Gap of an XYZ ferromagnet at its factorizing field on the triangular lattice with a site on every edge

Spins ½ sit on the triangular lattice with a site on every edge (each corner site has 6 neighbours; each edge site has 2 neighbours). H sums a term h over the bonds: P + 2Q, where P projects on 3|↑↑⟩ − 4|↓↓⟩ and Q on the singlet. Bound the least nonzero level Δ in the limit of large tori.

All bounds are rounded outwards (lower ones down, upper ones up). The percentage width comes from the printed bounds.

In Pauli matrices, h = 3/4 − (37/50)XX′ − (13/50)YY′ − (1/4)ZZ′ − (7/100)(Z + Z′). The two uniform products of |↑⟩ ± (√3/2)|↓⟩ have zero energy, and overlap by 1/7 per site.

Upper bounds. Call one ground state's spin 0 and the orthogonal spin 1. Then h gives 01 the energy 37/25 and 11 the energy 1/25, with amplitude −13/25 for 01 ↔ 10 and −2√3/25 for 01 ↔ 11. Waves of a few flips become orthogonal to both ground states on large tori. One flip spread evenly over all sites costs 3 × 24/25 = 72/25. The normalized uniform waves of one flip on corner sites, one flip on edge sites and two on bonds have the matrix [[222/25,−26√3/25,−6√2/25], [−26√3/25,74/25,−2√6/25], [−6√2/25,−2√6/25,223/25]], whose lowest level gives Δ ≤ 2.45. The best one-flip Bloch wave found gives Δ ≤ 2.46. Bloch waves of all configurations within 1 move of one flip (10 per cell, 0.02 s) give 2.45, and 99.8% of the best one's weight is on single flips. Allowing up to 5 moves gains nothing in the first 3 digits.

Lower bounds come from H² ≥ γH. In H², products of disjoint bonds are ≥ 0, and adjacent ones obey {h,h′} ≥ −c(h + h′), with c set by the worse parity sector of three spins:
on ↓↑↑, ↑↓↑, ↑↑↓, ↓↓↓: h + h′ = [[34,−25,0,−12], [−25,50,−25,0], [0,−25,34,−12], [−12,0,−12,32]]/25, {h,h′} = [[450,−850,769,−492], [−850,1250,−850,600], [769,−850,450,−492], [−492,600,−492,512]]/625, c = 319/850
Also h ≤ h² ≤ 2h. So each bond is left with γ = 1 − 6 × 319/850 ≈ −1.3, which proves nothing.

Knabe's argument squares the star of bonds at each site, which counts each adjacent pair once and each h² twice. The star of 6 at corner sites has gap ≥ 1.257 and the star of 2 at edge sites has gap ≥ 1.034 (a root of 25x² − 109x + 86). Then each bond is left with γ = 1.257 + 1.034 − 2, and Δ ≥ 0.291.
The hexagons of bonds have gap ≥ 1.783. Square each instead, with weight 1/2 so that no product is overcounted, correct the count of h², and pay c for the adjacent pairs left over. Then each bond is left with γ = 1 × 1.783 − 4 × 319/850, and Δ ≥ 0.281.

A semidefinite program instead splits H² − γH, sharing out its nearby products and each P and Q among clusters so that every cluster's operator is ≥ 0:
clusters added | shapes so far | unknown weights | Δ ≥ | seconds
three connected sites | 2 | 4 | fails (≈ −0.52) | 0.01
a site with its neighbours and all their mutual bonds | 3 | 7 | 1.07 | 0.07
loops of 6 sites | 4 | 13 | 1.78 | 0.1
all connected sets of 4 | 7 | 34 | 2.04 | 0.1
all connected sets of 5 | 19 | 147 | 2.20 | 0.3
Without the products of disjoint bonds, the last row would give 1.07.

So 2.20 ≤ Δ ≤ 2.45, a width of 10% of the upper bound.